A random-field ferromagnet on the triangular tube, repeating every 21 sites

The infinite triangular tube has sites (0,0,0), (0,1,0), (0,0,1), repeated with period (1,0,0), with metric R² = x² + y² + yz + z². Spins σ = ±1 have H = −Σ J σσ′ − Σ η σ, with bonds on the pairs at R² = 1. The couplings have period (7,0,0). A cell's sites are a (0,0,0), b (1,0,0), c (2,0,0), d (3,0,0), e (4,0,0), f (5,0,0), g (6,0,0), h (0,1,0), i (1,1,0), j (2,1,0), k (3,1,0), l (4,1,0), m (5,1,0), n (6,1,0), o (0,0,1), p (1,0,1), q (2,0,1), r (3,0,1), s (4,0,1), t (5,0,1), u (6,0,1). Two letters name a bond, which may cross into the next cell. Unless listed, J = 1 and η = 0.

Sample 1: η = 1 on g, i, o, r; η = 2 on f; η = −3 on s; η = 3 on e; η = −4 on a, m; η = 4 on n.
Sample 2: η = −1 on c, p, u; η = 1 on r; η = −2 on f; η = 2 on k; η = 3 on b, t; η = −4 on s.
Sample 3: η = −1 on o; η = 1 on h, m; η = −2 on b, i; η = 2 on g, j; η = −3 on r; η = −4 on u; η = 4 on k.
Sample 4: η = −1 on d, h, n; η = 1 on b, e, k, l; η = −2 on p; η = −3 on a, f, j, m, q, r, s; η = 4 on c, i.

Bound each sample's ground-state energy per cell, E₀, over all configurations of the infinite lattice.

Per cell, E = −S + 2W, where S is the sum of the strengths |J| and |η|, and W is that sum over the broken (positive) terms. A path of bonds between opposite fields, written [a…b], must break a bond or an end's field. If such paths are weighted so that those through each term add to at most its strength, their total weight is at most W. Those tried here repeat no letter and have at most 6 terms.

Sample 1 has S = 66. Its shortest candidates have 3 terms ([ag], [ao], [es], [fm], [mn], [rs]), and the best weights give W ≥ 6. Breaking ag, ao, es, fm, mn, rs in every cell would pay for these, but gives [aho] no break. Allowing up to 4, 5 terms (20, 62 candidates) gives 10, 11.
The certificate puts weight 1 on [ao], [ag], [es], [fm], [mn], [rs], [ahn], [abi], [elm], [ftm], [nuts]. So E₀ ≥ −66 + 2·11 = −44.
Setting σ = +1 on the whole cell breaks a, m, s (a single letter is a field), so W = 11 and E₀ = −44. The shortest paths proved 55% of W.

Sample 2 has S = 60. Its shortest candidates have 3 terms ([bc], [bp], [ft], [rs], [st], [tu]), and the best weights give W ≥ 6. Breaking bc, bp, ft, rs, st, tu in every cell would pay for these, but gives [bip] no break. Allowing up to 4, 5 terms (15, 51 candidates) gives 7, 9.
The certificate puts weight 1 on [bp], [bc], [ft], [rs], [st], [tu], [kls], [bagf], [kdes]. So E₀ ≥ −60 + 2·9 = −42.
Setting σ = +1 on the whole cell breaks c, f, p, s, u, so W = 9 and E₀ = −42. The shortest paths proved 67% of W.

Sample 3 has S = 64. Its shortest candidates have 3 terms ([gu], [hi], [ho], [ij], [kr]), and the best weights give W ≥ 4. Breaking gu, ij, kr, h in every cell would pay for these, but gives [bcj] no break. Allowing up to 4, 5 terms (22, 66 candidates) gives 9, 10.
The certificate puts weight 1 on [gu], [ho], [kr], [bcj], [bag], [ijk], [kdr], [mnu], [ipqj], [klsr]. So E₀ ≥ −64 + 2·10 = −44.
Setting σ = +1 only on j, k breaks cj, dk, ij, jq, kl, kr, g, h, m, so W = 10 and E₀ = −44. The shortest paths proved 40% of W. A ground state can break terms with spare strength only at zero density, and here these are ah, ao, bi, bp, cd, cq, de, ef, el, es, fg, fm, ft, gn, hi, hn, lm, mt, op, ou, qr, st, tu, u.

Sample 4 has S = 80. Its shortest candidates have 3 terms ([ab], [bp], [cd], [cj], [cq], [de], [dk], [ef], [es], [hi], [ij], [ip], [jk], [kr], [lm], [ls]), and the best weights give W ≥ 10. Breaking cd, cj, cq, hi, ij, ip, b, e, k, l in every cell would pay for these, but gives [abi] no break. Allowing up to 4 terms (58 candidates) gives 11.
The certificate puts weight 1 on [bp], [cq], [cj], [cd], [es], [hi], [ip], [ij], [jk], [ls], [abi]. So E₀ ≥ −80 + 2·11 = −58.
Setting σ = +1 only on b, c, i breaks ab, bp, cd, cj, cq, hi, ij, ip, e, k, l, so W = 11 and E₀ = −58. The shortest paths proved 91% of W.

All this took 0.2 s, with the cell's paths already listed.